Delsarte–Yudin bounds for 89 particles on the sphere S⁴ with the Coulomb repulsion 1/r

N = 89 classical particles lie on the unit sphere in ℝ⁵, and r is the chord between two. The energy E sums 1/r over all 3916 pairs, and E₀ is its minimum.

Bounds are rounded outwards (lower ones down, upper ones up). Gaps come from the printed bounds, and shares of the gap are rounded so that they add up.

With t = x·y = 1 − r²/2, a pair has f(t) = 1/(2 − 2t)^(1/2). The zonal polynomials of S⁴ are P₁ = t, P₂ = (5t² − 1)/4, P₃ = (7t³ − 3t)/4, P₄ = (21t⁴ − 14t² + 1)/8, P₅ = (33t⁵ − 30t³ + 5t)/8, P₆ = (429t⁶ − 495t⁴ + 135t² − 5)/64, … By the addition theorem, each structure factor S_k = 1 + (2/89) Σ_pairs P_k(t) is a sum of squares. For h = Σ c_k P_k,
E = 3960.5 c₀ − 44.5 h(1) + Σ_pairs (f − h) + 44.5 Σ_(k≥1) c_k S_k,
so E₀ ≥ 3960.5 c₀ − 44.5 h(1) if h ≤ f and c₁, c₂, … ≥ 0.

Where should h touch f? The uniform moments are ⟨t^j⟩ = 0, 1/5, 0, 3/35, 0, 1/21, 0, 1/33, … If S₁ to S_m vanished, a particle's 88 partners would have Σ t^j = 89⟨t^j⟩ − 1 = −1, 84/5, −1, 232/35, −1, 68/21, −1, 56/33, … up to j = m. Rule m, the Gauss or Radau quadrature for these sums, puts w partners at each root t of a polynomial. As f's derivatives are nonnegative, its Hermite interpolant there is an h ≤ f. Each has c_k ≥ 0, and proves E₀ ≥ 44.5 Σ w f. The last column is the rule's own 1 + Σ w P_(m+1)(t), which no real configuration can make negative. All entries are calculated from the unrounded t and w.
m | polynomial | t (w) | f(t) | lower bound | S_(m+1)
1 | 88t + 1 | −0.011 (88) | 0.7031 | 2753 | −21
2 | (t + 1)(435t − 79) | −1 (14.37), 0.182 (73.63) | 0.5000, 0.7816 | 2880 | −23
3 | 415t² + 20t − 79 | −0.461 (42.72), 0.413 (45.28) | 0.5850, 0.9228 | 2971.5 | −8.9
4 | (t + 1)(553t² − 118t − 79) | −1 (4.15), −0.286 (49.31), 0.499 (34.55) | 0.5000, 0.6235, 0.9994 | 2996.7 | −9.0
5 | 483t³ + 70t² − 187t − 10 | −0.674 (18.75), −0.053 (45.14), 0.582 (24.1) | 0.5465, 0.6891, 1.093 | 3013.25 | −3.7
6 | (t + 1)(1239t³ − 133t² − 413t + 19) | −1 (1.48), −0.550 (25.2), 0.046 (40.94), 0.611 (20.38) | 0.5000, 0.5680, 0.7238, 1.134 | 3017.44 | −2.3
7 | 819t⁴ + 420t³ − 406t² − 140t + 19 | −0.821 (6.46), −0.423 (26.55), 0.107 (36.32), 0.624 (18.67) | 0.5240, 0.5928, 0.7483, 1.154 | 3018.71 | 1.8
At m = 8, the rule has a root outside (−1, 1). Rule 7 has S₉ = 5.3, S₁₀ = −0.033, S₁₁ = −2.2, S₁₂ = 1.7, S₁₃ = 1.3.

For an explicit h of degree 5, round the nodes to −0.7, −0.7, −0.1, −0.1, 0.6, 0.6 (doubled where h is tangent). Calculated unrounded and shown to 5 decimals, f's divided differences are
order 0: 0.54233, 0.54233, 0.6742, 0.6742, 1.11803, 1.11803
order 1: 0.15951, 0.21979, 0.30645, 0.63405, 1.39754
order 2: 0.10047, 0.14444, 0.46799, 1.09071
order 3: 0.07329, 0.24888, 0.88959
order 4: 0.13508, 0.49285
order 5: 0.27521
h = 0.54233 + 0.15951(t + 0.7) + 0.10047(t + 0.7)² + 0.07329(t + 0.7)²(t + 0.1) + 0.13508(t + 0.7)²(t + 0.1)² + 0.27521(t + 0.7)²(t + 0.1)²(t − 0.6)
= 0.70666 + 0.34432t + 0.21778t² + 0.23987t³ + 0.41029t⁴ + 0.27521t⁵
= 0.78538 + 0.51265 P₁ + 0.39305 P₂ + 0.28004 P₃ + 0.1563 P₄ + 0.06672 P₅.
Here f − h = (t + 0.7)²(t + 0.1)²(t − 0.6)² f⁽⁶⁾(ξ)/720 ≥ 0, h(1) = 2.1941 and E₀ ≥ 3012.8.

Rule 7 violates S₁₀ ≥ 0. Linear programs go further, with h ≤ f proved in interval arithmetic.
degree | k > 7 held at S_k ≈ 0 | nearest shells t (w) with w ≥ 0.01, uncertified | lower bound | next S_k ≤ −0.002 (k ≤ 24) | seconds
10 | 10 | −0.423 (26.54), 0.107 (36.31), 0.624 (18.66) | 3018.71 | S₁₁ = −2.3 | 0.09
11 | 11 | −0.206 (15.75), 0.143 (30.93), 0.628 (18.16) | 3018.91 | S₁₂ = −0.24 | 0.1
12 | 11, 12 | −0.183 (15.22), 0.146 (30.3), 0.628 (18.14) | 3018.91 | – | 0.1

The best of 1000 numerical descents has, numerically, 89 inequivalent sites, with t from −0.991 to 0.718. Its verified energy gives 3018.91 ≤ E₀ ≤ 3020.05. Random positions average 3132.8, so the correlation energy (the amount that the upper bound saves) is 112.8. Relative to the correlation energy, the gap is 237% at degree 1, 124% at 2, 43% at 3, 21% at 4, 6.0% at 5, 2.3% at 6, 1.2% at 7, 1.2% at 10, 1.0% at 11 and 1.0% at 12.

Of the remaining gap of 1.14, Σ (f − h) supplies 56.8% (all shares are uncertified, and from unrounded values). Here the trial's pairs are assigned to the relaxed optimum's nearest shell in t:
r | partners, relaxed | partners, trial | share of gap
0.863 | 18.1 | 18.94 | 39.3%
1.307 | 30.3 | 29.8 | 7.2%
1.538 | 15.2 | 15.3 | 0.7%
1.739 | 19.8 | 18.97 | 2.0%
1.926 | 4.55 | 4.99 | 7.6%
The S_k supply 43.2%, with 2.5% from those that the next table leaves out. Forbidding P_k at degree 12 adds the last column to the relative gap. A 0 means zero within the solvers' tolerance.
k | c_k | relaxed S_k | trial S_k | share of gap | loss
1 | 0.528 | 0 | 1.0×10⁻⁸ | under 0.1% | 693%
2 | 0.425 | 0 | 8.9×10⁻⁵ | 0.2% | 203%
5 | 0.130 | 0 | 0.0058 | 3.0% | 17%
6 | 0.0588 | 0 | 0.024 | 5.5% | 4.2%
7 | 0.0186 | 0 | 0.39 | 28.7% | 0.83%
8 | 0 | 2.4 | 2.7 | 0% | 0
9 | 0 | 3.9 | 2.3 | 0% | 0
10 | 0 | 0.033 | 0.56 | 0% | 0
11 | 0.00266 | 0 | 0.32 | 3.3% | 0.18%

No slack term can exceed the gap, so a ground state has every r ≥ 0.29 (by interval bounds on the last f − h; the trial's least is 0.751) and S₁ ≤ 1.14/(44.5c₁) ≤ 0.049, or |Σx| ≤ 2.1.